# Selected configuration interaction with a rigorous bound on everything left out: the out-of-plane π and unpaired electrons of the radical anion of malononitrile with its C3–C4–N5 angle at 135°

C₃H₂N₂⁻, the radical anion of malononitrile (SMILES N#CCC#N, with its heavy atoms numbered from the left), with its C3–C4–N5 angle set to 135°. Its heavy atoms lie in the xy plane. Bond lengths in Å: N1–C2, C4–N5 1.19. We keep 5 electrons in 5 localized ROHF/6-31G* orbitals of the doublet, and freeze the other 30. Filled in the mean field: 1 = πz(N1–C2), 2 = πz(C4–N5). Half filled: 3 = π*(C4–N5). Empty: 4 = πz*(N1–C2), 5 = πz*(C4–N5). The exchange integrals (pq|pq) listed below are rounded up, to keep the repulsion positive.

H = Σ h_pq E_pq + ½ Σ (pq|rs) (E_pq E_rs − δ_qr E_ps), where E_pq = a†_p↑ a_q↑ + a†_p↓ a_q↓. It is defined by these rounded integrals, in units of 10 millihartree, with h_pq = h_qp and (pq|rs) = (qp|rs) = (rs|pq). Any others are zero.
h11 = −134, h22 = −143, h33 = −117, h44 = −95, h55 = −105, h25 = 4, h45 = −2
(11|11) = 52, (11|22) = 17, (11|33) = 20, (11|44) = 52, (11|55) = 17, (22|22) = 51, (22|33) = 39, (22|44) = 17, (22|55) = 51, (33|33) = 39, (33|44) = 21, (33|55) = 42, (44|44) = 55, (44|55) = 18, (55|55) = 55
(14|14) = 15, (23|23) = 2, (25|25) = 15, (35|35) = 3
(11|14) = 4, (11|25) = 1, (22|14) = −1, (22|25) = −4, (33|14) = −2, (33|25) = −2, (44|14) = 1, (44|25) = 1, (55|14) = −2, (55|25) = −1
(14|25) = −1

Proved bounds are rounded outwards, and the gaps between them come from the printed numbers. Means, estimates and other approximate numbers below are rounded one at a time, so a list of them can miss its exact total in the last digit, and one that shows as zero may just be small.

Let E be the lowest energy of 5 electrons with total spin 1/2. Diagonalizing H among a few configurations gives an upper bound, and second-order perturbation theory estimates what the others add. The aim is to turn that estimate into a lower bound, without using any matrix element between two of the others. Write n1 = E_11, T12 = E_12 + E_21 and so on.

## A cheap bound that depends only on the occupations

Let δn = n − (2, 2, 1, 0, 0), and let X_pq be δn_p for p = q and T_pq for p < q. Let W = ½ Σ (pq|rs) X_pq X_rs, summed over p ≤ q and r ≤ s. Then H − W is a one-electron operator, which is h plus the mean field's Hartree potential, less its Hartree energy and the self-interaction ½ Σ (pr|rq) E_pq:
H − W = −416.5 − 9.5 δn1 − 2 δn2 + 18 δn3 + 29 δn4 + 36.5 δn5 + 1.5 T14 − 1.5 T25 − 2 T45
Completing the square on each T in W leaves a screened repulsion between the δn alone. Rounded, with its diagonal lowered until an exact Cholesky factorization shows that W − W′ is a sum of squares, it is
W′ = 24.5 δn1² + 24 δn2² + 18 δn3² + 26.5 δn4² + 26.5 δn5² + 18 δn1 δn2 + 21 δn1 δn3 + 52 δn1 δn4 + 18 δn1 δn5 + 38 δn2 δn3 + 17 δn2 δn4 + 51 δn2 δn5 + 21 δn3 δn4 + 42 δn3 δn5 + 18 δn4 δn5
Squaring a_p ± a_q and its adjoint shows that ±T_pq is at most n_p + n_q, at most 4 − n_p − n_q, and so at most 2. Bound each T in H − W by the first of these if the mean field puts fewer than two electrons in p and q, by the second if it puts more, and otherwise by 2. Then H ≥ M, where
M = −422.5 − 9.5 δn1 − 2 δn2 + 18 δn3 + 27 δn4 + 34.5 δn5 + W′

From here on, write the occupations in a row, and measure energies from that of the mean-field determinant 22100, which is −384. M is −38.5 there, so it is a poor bound by itself. But it is positive for most occupations, and only six of the 51 ways to occupy the orbitals with this spin have M ≤ 0:
22100: −38.5, 22010: −6, 22001: −19.5, 21200: −14.5, 21101: −2.5, 12110: −3

## Completing the square on the coupling

Let P project on some chosen occupations, with all their spin couplings, and Q on the rest. Take an energy L below the M of all the rest, and let D = Q (M − L) Q and C = Q H P. Then
H − L = (D + C)† D⁻¹ (D + C) + Q (H − M) Q + [P (H − L) P − C† D⁻¹ C].
The first two terms are nonnegative, so E ≥ L whenever the small matrix in brackets is. That matrix is second-order perturbation theory, with M in its denominators in place of the true energies. In each round below, the matrix in brackets was checked to be positive in exact arithmetic, and the upper bound, which is the lowest eigenvalue of PHP rounded up, was checked too. We stop if the two bounds differ by less than 1 millihartree plus 12% of the upper bound's size. Start with P as the occupations just listed.

## Round 1

P has eight states. The upper bound is 0.00, and the highest L that works is −10.81. The lowest eigenvector x of the matrix in brackets has its main weights of about 1.00 on 22100.
For the main occupations outside P, the table shows the length v of the part of Hx that has them, the mean energy H̄ of that part, and how much it lowers the energy of x in perturbation theory and in the bound. The table has up to ten of them, those for which its last column is largest.

| occupations | v | H̄ | M | v²/(H̄ − L) | v²/(M − L) |
| --- | --- | --- | --- | --- | --- |
| 21110 | 0.05 | 52.1 | 24 | 0.00 | 0.00 |
| 20102 | 15.09 | 85.0 | 32.5 | 2.38 | 5.26 |
| 12101 | 0.05 | 67.5 | 38.5 | 0.00 | 0.00 |
| 11111 | 2.03 | 111.5 | 34 | 0.03 | 0.09 |
| 10112 | 0.41 | 142.0 | 70 | 0.00 | 0.00 |
| 02120 | 15.09 | 83.0 | 30.5 | 2.43 | 5.51 |
| 01121 | 0.41 | 140.5 | 68.5 | 0.00 | 0.00 |

Summed over everything outside P, with unrounded values, the energy of x is lowered by about 4.84 in perturbation theory and by 10.87 in the bound.
In the table, the difference is largest for 20102 and 02120, so move those into P.

## Round 2

P has ten states. The upper bound is −5.06, and the highest L that works is −5.35. The lowest eigenvector x of the matrix in brackets has its main weights of about 0.94 on 22100, 0.03 on 20102 and 0.03 on 02120.

Summed over everything outside P, with unrounded values, the energy of x is lowered by about 0.17 in perturbation theory and by 0.29 in the bound.
The two bounds are now close, so stop here.

## Result

So −389.35 ≤ E ≤ −389.06 is proved for this Hamiltonian. The window is 0.29 wide (about 2.9 millihartree), against the 5.06 by which the upper bound lies below the mean-field determinant. Diagonalizing in floating point gives E ≈ −389.23, which isn't part of the proof.

# The same method for 8 electrons in 6 orbitals of diaminocarbene with its C–N3 bond stretched to 1.50 Å

Diaminocarbene (CH₄N₂, SMILES N[C]N, with its heavy atoms numbered from the left), with its C–N3 bond stretched from 1.33 to 1.50 Å. Bond lengths in Å: N1–C 1.33. We keep 8 electrons in 6 delocalized RHF/6-31G orbitals, named by their main parts, and freeze the other 16. Filled in the mean field: 1 = σ(C–N3), 2 = π(N1–C) + p(N3), 3 = π(N1–C) − p(N3), 4 = sp(C). Empty: 5 = π*(N1–C), 6 = σ*(C–N3). The exchange integrals (pq|pq) listed below are rounded up, to keep the repulsion positive.

H = Σ h_pq E_pq + ½ Σ (pq|rs) (E_pq E_rs − δ_qr E_ps), where E_pq = a†_p↑ a_q↑ + a†_p↓ a_q↓. It is defined by these rounded integrals, in millihartree, with h_pq = h_qp and (pq|rs) = (qp|rs) = (rs|pq). Any others are zero.
h11 = −3956, h22 = −2905, h33 = −2920, h44 = −3069, h55 = −2943, h66 = −3057, h14 = 107, h16 = −37, h23 = 194, h25 = 209, h35 = 93, h46 = −106
(11|11) = 702, (11|22) = 362, (11|33) = 456, (11|44) = 439, (11|55) = 463, (11|66) = 645, (22|22) = 442, (22|33) = 368, (22|44) = 337, (22|55) = 406, (22|66) = 376, (33|33) = 473, (33|44) = 294, (33|55) = 346, (33|66) = 435, (44|44) = 612, (44|55) = 496, (44|66) = 480, (55|55) = 541, (55|66) = 498, (66|66) = 654
(12|12) = 23, (13|13) = 36, (14|14) = 51, (15|15) = 32, (16|16) = 151, (23|23) = 139, (24|24) = 12, (25|25) = 81, (26|26) = 11, (34|34) = 5, (35|35) = 53, (36|36) = 18, (45|45) = 54, (46|46) = 55, (56|56) = 33
(11|14) = −53, (11|16) = −24, (11|23) = −108, (11|25) = −48, (11|35) = −50, (11|46) = 67, (22|14) = −10, (22|16) = 18, (22|23) = 75, (22|25) = 33, (22|35) = 39, (22|46) = −7, (33|14) = −52, (33|16) = −78, (33|23) = −73, (33|25) = 40, (33|35) = −52, (33|46) = 46, (44|14) = 60, (44|16) = 74, (44|23) = −4, (44|25) = −91, (44|35) = 7, (44|46) = −42, (55|14) = 27, (55|16) = 81, (55|23) = 16, (55|25) = −74, (55|35) = 18, (55|46) = −16, (66|14) = −35, (66|16) = 8, (66|23) = −80, (66|25) = −58, (66|35) = −40, (66|46) = 32
(12|13) = −25, (12|15) = −14, (12|24) = 2, (12|26) = 1, (12|34) = 7, (12|36) = 11, (12|45) = −17, (12|56) = −21, (13|15) = 4, (13|24) = 3, (13|26) = 7, (13|34) = −11, (13|36) = −20, (13|45) = 12, (13|56) = 18, (14|16) = 54, (14|23) = 26, (14|25) = −25, (14|35) = 20, (14|46) = −15, (15|24) = −12, (15|26) = −14, (15|34) = 3, (15|36) = 7, (15|45) = 27, (15|56) = 24, (16|23) = 58, (16|25) = −51, (16|35) = 47, (16|46) = −40, (23|25) = 30, (23|35) = 80, (23|46) = −41, (24|26) = 3, (24|34) = −2, (24|36) = −5, (24|45) = −21, (24|56) = −2, (25|35) = 9, (25|46) = 13, (26|34) = −4, (26|36) = −9, (26|45) = −3, (26|56) = −9, (34|36) = 8, (34|45) = −1, (34|56) = −3, (35|46) = −22, (36|45) = −1, (36|56) = −6, (45|56) = 16

Let E be the lowest energy of 8 electrons with total spin 0.

## A cheap bound that depends only on the occupations

Let δn = n − (2, 2, 2, 2, 0, 0), and let X_pq be δn_p for p = q and T_pq for p < q. Let W = ½ Σ (pq|rs) X_pq X_rs, summed over p ≤ q and r ≤ s. Then H − W is a one-electron operator, which is h plus the mean field's Hartree potential, less its Hartree energy and the self-interaction ½ Σ (pr|rq) E_pq:
H − W = −15434 − 535.5 δn1 − 241 δn2 − 100 δn3 − 99.5 δn4 + 82 δn5 + 354 δn6 + 4.5 T14 − 44 T16 − 13.5 T23 + 79.5 T25 − 15.5 T35 − 13.5 T46
Completing the square on each T in W leaves a screened repulsion between the δn alone. Rounded, with its diagonal lowered until an exact Cholesky factorization shows that W − W′ is a sum of squares, it is
W′ = 242 δn1² + 190 δn2² + 188 δn3² + 236 δn4² + 224 δn5² + 258.5 δn6² + 388 δn1 δn2 + 387 δn1 δn3 + 464 δn1 δn4 + 421 δn1 δn5 + 484 δn1 δn6 + 379 δn2 δn3 + 381 δn2 δn4 + 403 δn2 δn5 + 396 δn2 δn6 + 379 δn3 δn4 + 402 δn3 δn5 + 395 δn3 δn6 + 418 δn4 δn5 + 473 δn4 δn6 + 442 δn5 δn6
Squaring a_p ± a_q and its adjoint shows that ±T_pq is at most n_p + n_q, at most 4 − n_p − n_q, and so at most 2. Bound each T in H − W by the first of these if the mean field puts fewer than two electrons in p and q, by the second if it puts more, and otherwise by 2. Then H ≥ M, where
M = −15739 − 531 δn1 − 227.5 δn2 − 86.5 δn3 − 95 δn4 + 82 δn5 + 354 δn6 + W′

From here on, write the occupations in a row, and measure energies from that of the mean-field determinant 222200, which is −14979. M is −760 there, so it is a poor bound by itself. But it is positive for most occupations, and only 17 of the 90 ways to occupy the orbitals with this spin have M ≤ 0:
222200: −760, 222110: −541, 222101: −289.5, 222020: −238, 222011: −47.5, 221210: −581.5, 221201: −268, 221120: −355.5, 221111: −103, 220220: −383, 220211: −68.5, 212210: −439.5, 212201: −126, 212120: −212.5, 211220: −239, 202220: −97, 122210: −102

## Completing the square on the coupling

In each round below, the matrix in brackets was checked to be positive in exact arithmetic, and the upper bound, which is the lowest eigenvalue of PHP rounded up, was checked too. Start with P as the occupations just listed.

## Round 1

P has 18 states. The upper bound is −15.4, and the highest L that works is −103.9. The lowest eigenvector x of the matrix in brackets has its main weights of about 0.93 on 222200 and 0.04 on 221210.

| occupations | v | H̄ | M | v²/(H̄ − L) | v²/(M − L) |
| --- | --- | --- | --- | --- | --- |
| 222002 | 52.7 | 1386 | 224 | 1.9 | 8.5 |
| 212111 | 45.3 | 1088 | 40 | 1.7 | 14.3 |
| 122201 | 23.7 | 1087 | 141.5 | 0.5 | 2.3 |
| 122120 | 28.8 | 952 | 190 | 0.8 | 2.8 |
| 122102 | 53.7 | 1495 | 636 | 1.8 | 3.9 |
| 121211 | 126.5 | 1539 | 333 | 9.7 | 36.6 |
| 112211 | 108.2 | 1599 | 475 | 6.9 | 20.2 |
| 022220 | 22.3 | 1673 | 646 | 0.3 | 0.7 |
| 022202 | 143.7 | 1938 | 1076 | 10.1 | 17.5 |
| 021212 | 27.9 | 2441 | 1280.5 | 0.3 | 0.6 |

Summed over everything outside P, with unrounded values, the energy of x is lowered by about 34.6 in perturbation theory and by 109.2 in the bound.
In the table, the difference is largest for 222002, 212111, 121211, 112211 and 022202, so move those into P.

## Round 2

P has 26 states. The upper bound is −37.4, and the highest L that works is −56.1. The lowest eigenvector x of the matrix in brackets has its main weights of about 0.95 on 222200.

| occupations | v | H̄ | M | v²/(H̄ − L) | v²/(M − L) |
| --- | --- | --- | --- | --- | --- |
| 220121 | 32.8 | 1387 | 103.5 | 0.7 | 6.7 |
| 211121 | 23.5 | 1536 | 248.5 | 0.3 | 1.8 |
| 122120 | 33.6 | 952 | 190 | 1.1 | 4.6 |
| 122102 | 52.2 | 1495 | 636 | 1.8 | 3.9 |
| 121112 | 25.0 | 1842 | 835.5 | 0.3 | 0.7 |
| 120221 | 63.9 | 2216 | 544.5 | 1.8 | 6.8 |
| 111221 | 36.8 | 2238 | 688.5 | 0.6 | 1.8 |
| 022220 | 22.1 | 1673 | 646 | 0.3 | 0.7 |
| 021212 | 23.7 | 2441 | 1280.5 | 0.2 | 0.4 |
| 020222 | 27.8 | 3160 | 1505 | 0.2 | 0.5 |

Summed over everything outside P, with unrounded values, the energy of x is lowered by about 8.6 in perturbation theory and by 30.9 in the bound.
In the table, the difference is largest for 220121, 211121, 122120, 122102, 120221 and 111221, so move those into P.

## Round 3

P has 34 states. The upper bound is −40.8, and the highest L that works is −44.8. The lowest eigenvector x of the matrix in brackets has its main weights of about 0.97 on 222200.

Summed over everything outside P, with unrounded values, the energy of x is lowered by about 1.8 in perturbation theory and by 4.4 in the bound.
The two bounds are now close, so stop here.

## Result

So −15023.8 ≤ E ≤ −15019.8 is proved for this Hamiltonian. The window is 4.0 millihartree wide, against the 40.8 by which the upper bound lies below the mean-field determinant. Diagonalizing in floating point gives E ≈ −15021.4, which isn't part of the proof.